Foreseeing from small pieces where a 2-RDM bound needs help: the valence electrons of arsine with its As–H2, As–H3 and As–H4 bonds stretched to 2.40 Å

Arsine (AsH₃, SMILES [AsH3]), with its As–H2, As–H3 and As–H4 bonds stretched from 1.50 to 2.40 Å. We keep 8 electrons in 7 localized RHF/def2-SVP orbitals, and freeze the other 28. Filled in the mean field: 1 = s(As), 2 = σ(As–H3), 3 = σ(As–H2), 4 = σ(As–H4). Empty: 5 = σ*(As–H2), 6 = σ*(As–H3), 7 = σ*(As–H4).

H = Σ h_pq E_pq + ½ Σ (pq|rs)(E_pq E_rs − δ_qr E_ps), where E_pq = a_p†a_q + b_p†b_q, and a and b annihilate up and down electrons. Our bounds are for this finite model, defined by these rounded integrals, with h_pq = h_qp, (pq|rs) = (qp|rs) = (rs|pq) and all others zero. Repulsion integrals under 8 were replaced by their mean field. All energies are in millihartree.
h11 = −2793, h22 = −2205, h33 = −2205, h44 = −2205, h55 = −2091, h66 = −2091, h77 = −2091, h12 = −100, h13 = −100, h14 = −100, h15 = −66, h16 = −66, h17 = −66, h23 = −16, h24 = −16, h26 = −266, h34 = −16, h35 = −266, h47 = −266, h56 = 3, h57 = 3, h67 = 3
(11|11) = 477, (11|22) = 281, (11|33) = 281, (11|44) = 281, (11|55) = 312, (11|66) = 312, (11|77) = 312, (22|22) = 404, (22|33) = 219, (22|44) = 219, (22|55) = 229, (22|66) = 389, (22|77) = 229, (33|33) = 404, (33|44) = 219, (33|55) = 389, (33|66) = 229, (33|77) = 229, (44|44) = 404, (44|55) = 229, (44|66) = 229, (44|77) = 389, (55|55) = 402, (55|66) = 241, (55|77) = 241, (66|66) = 402, (66|77) = 241, (77|77) = 402
(12|12) = 29, (13|13) = 29, (14|14) = 29, (15|15) = 46, (16|16) = 46, (17|17) = 46, (26|26) = 136, (35|35) = 136, (47|47) = 136, (56|56) = 9, (57|57) = 9, (67|67) = 9
(11|12) = −8, (11|13) = −8, (11|14) = −8, (11|15) = −11, (11|16) = −11, (11|17) = −11, (11|26) = 94, (11|35) = 94, (11|47) = 94, (22|12) = 31, (22|16) = 38, (22|26) = −66, (22|35) = 45, (22|47) = 45, (33|13) = 31, (33|15) = 38, (33|26) = 45, (33|35) = −66, (33|47) = 45, (44|14) = 31, (44|17) = 38, (44|26) = 45, (44|35) = 45, (44|47) = −66, (55|13) = 17, (55|15) = 24, (55|26) = 52, (55|35) = −60, (55|47) = 52, (66|12) = 17, (66|16) = 24, (66|26) = −60, (66|35) = 52, (66|47) = 52, (77|14) = 17, (77|17) = 24, (77|26) = 52, (77|35) = 52, (77|47) = −60
(12|16) = 36, (13|15) = 36, (14|17) = 36, (15|35) = −8, (16|26) = −8, (17|47) = −8, (26|35) = 24, (26|47) = 24, (35|47) = 24

We want to raise a lower bound on the energy E of the lowest singlet. In a large molecule, trying every condition would be too slow. Can small pieces of it, as in the method of increments, tell us which to add? The variational 2-RDM (two-electron reduced density matrix) lower bound, or bootstrap, is a semidefinite program. Its unknowns are the one- and two-body moments (expectation values), and it minimizes ⟨H⟩ under conditions that the true state meets. The moments that it finds, the minimizer, need not be those of any state. They can be taken real, and averaged over spin rotations. We start with the sum rules ⟨N⟩ = 8, ⟨E_pq N⟩ = 8⟨E_pq⟩ and ⟨S²⟩ = 0, and with ⟨O†O⟩ ≥ 0 for every O that removes two electrons (the P condition), adds two (Q) or moves one (G). At each step we try several further conditions, and keep the cheapest that gains at least two thirds as much as the best.

For orbital 1, say, α1 = a1†a1, β1 = b1†b1, α1′ = 1 − α1, n1 = E11, m1 = 2 − n1, S1 is its spin, and z1, s1 and d1 project on zero, single and double occupation. A configuration lists the number of electrons in each orbital. The upper bound comes from a trial state, here the lowest singlet eigenvector, at −11440.297. Its main configurations, with their weights rounded down, are 2222000 73.7%, 2202200 7.3%, 2022020 7.3%, 2220002 7.3%, 2002220 0.77%, 2200202 0.77%. Numbers are computed in floating point unless they are called proved. Proved bounds are rounded outwards. Unproved energies and gains can be off by 1 in their last digit, as we round them so that they add up. Working uses the printed numbers, an expectation value given without working uses the unrounded moments, and a 0 may be a small number rounded.

We group each empty orbital with the filled one with which it has the largest exchange integral (pq|pq), which gives {1}, {2,6}, {3,5} and {4,7}. A piece is a few of these groups, with the other orbitals frozen at their mean-field occupations. P, Q and G are exact for two electrons or two holes, so the error starts with pairs of groups. We compare them with the lowest singlet of each such piece that has two to four empty orbitals.
piece | filled orbitals | largest integral that excites both | gap
{2,3,5,6} | σ(As–H3) and σ(As–H2) | (26|35) = 24 | 0.925
{2,4,6,7} | σ(As–H3) and σ(As–H4) | (26|47) = 24 | 0.925
{3,4,5,7} | σ(As–H2) and σ(As–H4) | (35|47) = 24 | 0.925
If these errors simply added, the whole bound's would be 2.775.

Step 1. P, Q and G give −11445.971, which leaves a gap of 5.674. We show a few of the moments, rounded, in units of 10⁻⁴. We mostly pick ones that differ a lot from the trial state's, or that a test below depends on.
moment | meaning | trial state | minimizer
m2n5 | holes in σ(As–H3) times electrons in σ*(As–H2) | 390 | 2461
m3n6 | holes in σ(As–H2) times electrons in σ*(As–H3) | 390 | 2461
n5n6 | electrons in σ*(As–H2) times electrons in σ*(As–H3) | 402 | 2577
n5n7 | electrons in σ*(As–H2) times electrons in σ*(As–H4) | 402 | 2577
n6n7 | electrons in σ*(As–H3) times electrons in σ*(As–H4) | 402 | 2577
E62E53 | electrons from σ(As–H3) to σ*(As–H3) and from σ(As–H2) to σ*(As–H2) | −556 | −867
E62E74 | electrons from σ(As–H3) to σ*(As–H3) and from σ(As–H4) to σ*(As–H4) | −556 | −867
Against the trial state, the minimizer changes the terms of H that move no electrons by +6.67. Among the others, it saves most on moving two electrons from σ(As–H3) and σ(As–H2) to σ*(As–H2) and σ*(As–H3) (−1.50), then two electrons from σ(As–H3) and σ(As–H4) to σ*(As–H3) and σ*(As–H4) (−1.50), then two electrons from σ(As–H2) and σ(As–H4) to σ*(As–H2) and σ*(As–H4) (−1.50).
With K = n5 + n6 + n7 electrons excited, ⟨K(K − 1)⟩/⟨K⟩ would be 1 for double excitations alone. It is 1.40 in the trial state and 3.49 in the minimizer, whose excitations come in larger bunches.

To find the numbered tests, we scan thousands of simple inequalities at the minimizer, and pick a few that it breaks, favouring short ones with a large estimated gain.

Erdahl's T1 condition is ⟨O†O + OO†⟩ ≥ 0 for any sum O of products of three annihilators. The three-body terms cancel.
(1) This tests the amplitude for moving a pair from σ(As–H2) to σ*(As–H2) with the T1 operators u = a2a5b5, v = a3b5a6 and w = a2a3b3, writing (u,v) for ⟨u†v + vu†⟩.
(u,u) = ⟨α2α5β5 + α2′α5′β5′⟩ = ⟨½ m2 + d5 − ½ m2n5⟩ = ½(1956) + 1000 − ½(2461) = 747.5
(v,v) = ⟨α3β5α6 + α3′β5′α6′⟩ = ⟨½ m3 − ¼ m3n5 − ¼ m3n6 + ¼ n5n6 − ⅓ S3·S5 + ⅓ S3·S6 − ⅓ S5·S6⟩ = ½(1956) − ¼(3888) − ¼(2461) + ¼(2577) − ⅓(−8) + ⅓(−18) − ⅓(9) ≈ 28.7
(w,w) = ⟨α2α3β3 + α2′α3′β3′⟩ = ⟨1 − ½ m2 − m3 + z3 + ½ m2m3⟩ = 10000 − ½(1956) − 1956 + 938 + ½(2360) = 9184
(u,v) = ⟨−a3†a6†a5a2⟩ = ⟨−⅙ E32E65 + ⅙ E62E35⟩ = −⅙(−329) + ⅙(524) ≈ 142
(u,w) = ⟨a5†b5†b3a3⟩ = ⟨½ E53²⟩ = ½(−5754) = −2877
(v,w) = ⟨a6†b5†b3a2⟩ = ⟨⅙ E52E63 + ⅓ E62E53⟩ = ⅙(318) + ⅓(−867) = −236
For O = 6u − 3v + 2w, (O,O) = 36(747.5) + 9(28.7) + 4(9184) − 36(142) + 24(−2877) − 12(−236) ≈ −7424, which is impossible. The trial state gives 24281.

T2 is like T1, but for products of a creator followed by two annihilators. Braces limit O to some orbitals. Doublet or quartet limits O to that spin. We can ask that a few orbitals have a positive reduced density matrix, with only the electron numbers and spins that the other orbitals can complete. Its higher moments are new unknowns, shared with any other condition on those orbitals.
A condition's cost is its number of Lagrange multipliers: one for an equation or inequality, and r(r + 1)/2 for each spin block with r rows, which makes 3724 for P, Q and G. Its gain is the rise in the bound when we add it and solve again. Its gain in its piece is defined in the same way, for the piece made of its own orbitals, with the conditions kept so far that lie there.
condition | cost | gain in its piece | gain
T1 on {2,3,5,6} | 220 | 0.834 | 0.312
T1 on {3,4,5,7} | 220 | 0.834 | 0.312
quartet T2 on {2,4,6,7} | 300 | 0.834 | 0.309
density matrix of {2,3,5,6} | 902 | 0.925 | 0.703
density matrix of {2,4,6,7} | 902 | 0.925 | 0.703
density matrix of {3,4,5,7} | 902 | 0.925 | 0.703
We keep the density matrix of {2,3,5,6}, and the gap falls to 4.971.

Step 2.
moment | meaning | trial state | minimizer
m2n7 | holes in σ(As–H3) times electrons in σ*(As–H4) | 390 | 2531
n5n7 | electrons in σ*(As–H2) times electrons in σ*(As–H4) | 402 | 2646
n6n7 | electrons in σ*(As–H3) times electrons in σ*(As–H4) | 402 | 2646
E53E74 | electrons from σ(As–H2) to σ*(As–H2) and from σ(As–H4) to σ*(As–H4) | −556 | −908
E62E74 | electrons from σ(As–H3) to σ*(As–H3) and from σ(As–H4) to σ*(As–H4) | −556 | −908
⟨K(K − 1)⟩/⟨K⟩ is 2.90, against 1.40 in the trial state.

The negative eigenvalues of the whole T1 matrix, over spin orbitals, add up to −10846 in those units, with most weight on products of the orbitals 237 (14%), 456 (14%), 277 (5%) and 377 (5%). Those of T2 add up to −59168, led by 7†56 (3%), 5†37 (3%), 6†27 (3%) and 7†45 (3%).

(2) An odd number of electrons in σ*(As–H2), σ*(As–H3) and σ*(As–H4) leaves a net spin. With Y = n5 + n6 − n7 − 1 and T = S5 + S6 − S7, Y + 2Tz is odd, so its square is at least 1, and averaging over rotations gives 3Y² + 4T² ≥ 3.
⟨Y²⟩ = ⟨1 − n5 − n6 + 3 n7 + 2 d5 + 2 d6 + 2 d7 + 2 n5n6 − 2 n5n7 − 2 n6n7⟩ = 10000 − 2021 − 2021 + 3(2031) + 2(981) + 2(981) + 2(997) + 2(557) − 2(2646) − 2(2646) = 8499
⟨T²⟩ = ⟨¾ s5 + ¾ s6 + ¾ s7 + 2 S5·S6 − 2 S5·S7 − 2 S6·S7⟩ = ¾(60) + ¾(60) + ¾(37) + 2(−1) − 2(6) − 2(6) ≈ 92
⟨3Y² + 4T² − 3⟩ = 3(8499) + 4(92) − 30000 = −4135, which is impossible. The trial state gives 20780.

T2′ extends T2 by letting each of its two squares add its own single annihilators, on any of the same orbitals, to O.
condition | cost | gain in its piece | gain
T1 on {3,4,5,7} | 220 | 0.834 | 0.299
quartet T2 on {2,3,5,6} | 300 | 0.000 | 0.000
quartet T2 on {2,4,6,7} | 300 | 0.834 | 0.297
T1 on {1,3,4,5,7} | 875 | 1.168 | 1.162
density matrix of {2,4,6,7} | 902 | 0.925 | 0.697
density matrix of {3,4,5,7} | 902 | 0.925 | 0.697
quartet T2 on {1,3,4,5,7} | 1275 | 1.269 | 0.923
T2′ on {2,3,5,6} | 2928 | 0.000 | 0.000
T2′ on {2,4,6,7} | 2928 | 0.907 | 0.572
We keep T1 on {1,3,4,5,7}, and the gap falls to 3.809.

Step 3.
moment | meaning | trial state | minimizer
m2n6 | holes in σ(As–H3) times electrons in σ*(As–H3) | 3718 | 3829
m2n7 | holes in σ(As–H3) times electrons in σ*(As–H4) | 390 | 2440
n6n7 | electrons in σ*(As–H3) times electrons in σ*(As–H4) | 402 | 2495
E42² | a pair from σ(As–H3) to σ(As–H4) | −36 | −319
E62E74 | electrons from σ(As–H3) to σ*(As–H3) and from σ(As–H4) to σ*(As–H4) | −556 | −924
⟨K(K − 1)⟩/⟨K⟩ is 2.32, against 1.40 in the trial state.

(3) This tests the amplitude for moving a pair from σ(As–H3) to σ(As–H4) with the T1 operators u = a2b2a6, v = a1b1a6 and w = a4b4a6.
(u,u) = ⟨α2β2α6 + α2′β2′α6′⟩ = ⟨½ n6 + z2 − ½ m2n6⟩ = ½(2003) + 932 − ½(3829) = 19
(v,v) = ⟨α1β1α6 + α1′β1′α6′⟩ = ⟨½ n6 + z1 − ½ m1n6⟩ = ½(2003) + 52 − ½(323) = 892
(w,w) = ⟨α4β4α6 + α4′β4′α6′⟩ = ⟨½ n6 + z4 − ½ m4n6⟩ = ½(2003) + 922 − ½(2349) = 749
(u,v) = ⟨a2†b2†b1a1⟩ = ⟨½ E21²⟩ = ½(221) = 110.5
(u,w) = ⟨a4†b4†b2a2⟩ = ⟨½ E42²⟩ = ½(−319) = −159.5
(v,w) = ⟨a4†b4†b1a1⟩ = ⟨½ E41²⟩ = ½(216) = 108
For O = 6u − v + w, (O,O) = 36(19) + 892 + 749 − 12(110.5) + 12(−159.5) − 2(108) = −1131, which is impossible. The trial state gives 1668.

From here on, if no candidate gains much, we also try T2′ on one or two pieces of three groups, which we pick by an estimate on the whole molecule.
condition | cost | gain in its piece | gain
T1 on {1,2,3,5,6} | 875 | 0.454 | 0.403
T1 on {1,2,4,6,7} | 875 | 1.168 | 0.813
density matrix of {2,4,6,7} | 902 | 0.925 | 0.644
density matrix of {3,4,5,7} | 902 | 0.925 | 0.163
quartet T2 on {1,3,4,5,7} | 1275 | 0.393 | 0.249
T2′ on {2,3,5,6} | 2928 | 0.000 | 0.000
We keep T1 on {1,2,4,6,7}, and the gap falls to 2.996.

Step 4.
moment | meaning | trial state | minimizer
m2n7 | holes in σ(As–H3) times electrons in σ*(As–H4) | 390 | 1088
n5n7 | electrons in σ*(As–H2) times electrons in σ*(As–H4) | 402 | 1126
n6n7 | electrons in σ*(As–H3) times electrons in σ*(As–H4) | 402 | 1126
E62E53 | electrons from σ(As–H3) to σ*(As–H3) and from σ(As–H2) to σ*(As–H2) | −556 | −847
E62E74 | electrons from σ(As–H3) to σ*(As–H3) and from σ(As–H4) to σ*(As–H4) | −556 | −813
Against the trial state, the minimizer changes the terms of H that move no electrons by +4.53. Among the others, it saves most on moving two electrons from σ(As–H3) and σ(As–H2) to σ*(As–H2) and σ*(As–H3) (−1.40), then two electrons from σ(As–H3) and σ(As–H4) to σ*(As–H3) and σ*(As–H4) (−1.23), then two electrons from σ(As–H2) and σ(As–H4) to σ*(As–H2) and σ*(As–H4) (−1.23).
⟨K(K − 1)⟩/⟨K⟩ is 1.89, against 1.40 in the trial state.

The negative eigenvalues of T1 add up to −2236, led by 267 (8%), 357 (8%), 246 (7%) and 345 (7%). Those of T2 add up to −11847, led by 7†47 (3%), 7†26 (3%), 7†35 (3%) and 5†26 (2%).

condition | cost | gain in its piece | gain
T1 on {2,4,6,7} | 220 | 0.834 | 0.000
density matrix of {2,4,6,7} | 902 | 0.925 | 0.164
quartet T2 on {1,3,4,5,7} | 1275 | 0.393 | 0.219
T1 on {2,3,4,5,6,7} | 2695 | 1.086 | 0.075
T2′ on {2,3,5,6} | 2928 | 0.000 | 0.000
T2′ on {3,4,5,7} | 2928 | 0.907 | 0.082
T2′ on {1,2,3,5,6} | 10455 | 0.662 | 0.641
We keep T2′ on {1,2,3,5,6}, and the gap falls to 2.355.

Step 5.
moment | meaning | trial state | minimizer
m4n5 | holes in σ(As–H4) times electrons in σ*(As–H2) | 390 | 1029
n5n7 | electrons in σ*(As–H2) times electrons in σ*(As–H4) | 402 | 1056
n6n7 | electrons in σ*(As–H3) times electrons in σ*(As–H4) | 402 | 1056
E62E53 | electrons from σ(As–H3) to σ*(As–H3) and from σ(As–H2) to σ*(As–H2) | −556 | −831
E72E64 | electrons from σ(As–H3) to σ*(As–H4) and from σ(As–H4) to σ*(As–H3) | 243 | 499
⟨K(K − 1)⟩/⟨K⟩ is 1.84, against 1.40 in the trial state.

condition | cost | gain in its piece | gain
T1 on {3,4,5,7} | 220 | 0.834 | 0.000
density matrix of {2,4,6,7} | 902 | 0.925 | 0.135
quartet T2 on {1,2,3,5,6} | 1275 | 0.000 | 0.000
quartet T2 on {1,2,4,6,7} | 1275 | 0.393 | 0.088
quartet T2 on {1,3,4,5,7} | 1275 | 0.393 | 0.088
quartet T2 on {2,3,4,5,6,7} | 4095 | 0.997 | 0.077
T2′ on {1,2,4,6,7} | 10455 | 0.571 | 0.366
T2′ on {1,3,4,5,7} | 10455 | 0.571 | 0.366
We keep T2′ on {1,2,4,6,7}, and the gap falls to 1.989.

Step 6.
moment | meaning | trial state | minimizer
m3n7 | holes in σ(As–H2) times electrons in σ*(As–H4) | 390 | 1012
m4n5 | holes in σ(As–H4) times electrons in σ*(As–H2) | 390 | 1012
n5n7 | electrons in σ*(As–H2) times electrons in σ*(As–H4) | 402 | 1040
E62E53 | electrons from σ(As–H3) to σ*(As–H3) and from σ(As–H2) to σ*(As–H2) | −556 | −831
E62E74 | electrons from σ(As–H3) to σ*(As–H3) and from σ(As–H4) to σ*(As–H4) | −556 | −841
⟨K(K − 1)⟩/⟨K⟩ is 1.65, against 1.40 in the trial state.

The negative eigenvalues of T1 add up to −1835, led by 356 (11%), 247 (11%), 467 (10%) and 235 (10%). Those of T2 add up to −8819, led by 5†47 (3%), 2†35 (3%), 7†35 (3%) and 6†26 (3%).

condition | cost | gain in its piece | gain
quartet T2 on {2,4,6,7} | 300 | 0.834 | 0.000
quartet T2 on {1,2,3,5,6} | 1275 | 0.000 | 0.000
T2′ on {3,4,5,7} | 2928 | 0.907 | 0.075
quartet T2 on {2,3,4,5,6,7} | 4095 | 0.997 | 0.042
T2′ on {1,3,4,5,7} | 10455 | 0.571 | 0.208
T2′ on {2,3,4,5,6,7} | 30201 | 2.096 | 0.692
We keep T2′ on {2,3,4,5,6,7}, and the gap falls to 1.297.

At three of the six steps, a condition with the largest gain in its piece also gained most in the whole. These six additions cost 53763. Leaving out each addition in turn would lose 0.001, 0.135, 0.059, 0.240, 0.181 and 0.692. For comparison, P, Q and G would leave 2.420 with all of T1 at a cost of 6958, or 0.167 with all of T2′ at a cost of 74781.

For the conditions that we kept, the Lagrange multipliers write H as a constant plus terms with nonnegative expectation values (a sum-of-squares certificate, too long to print). Rounding them and the trial state, checking in exact arithmetic and rounding the result outwards proves −11441.595 ≤ E ≤ −11440.297.
Evaluating the certificate in the trial state shows where the remaining gap is, rounded so as to add up: 0.012 in P, 0.152 in Q, 0.408 in G, 0.007 in the density matrix of {2,3,5,6}, 0.067 in T1 on {1,3,4,5,7}, 0.035 in T1 on {1,2,4,6,7}, 0.225 in T2′ on {1,2,3,5,6}, 0.173 in T2′ on {1,2,4,6,7} and 0.218 in T2′ on {2,3,4,5,6,7}.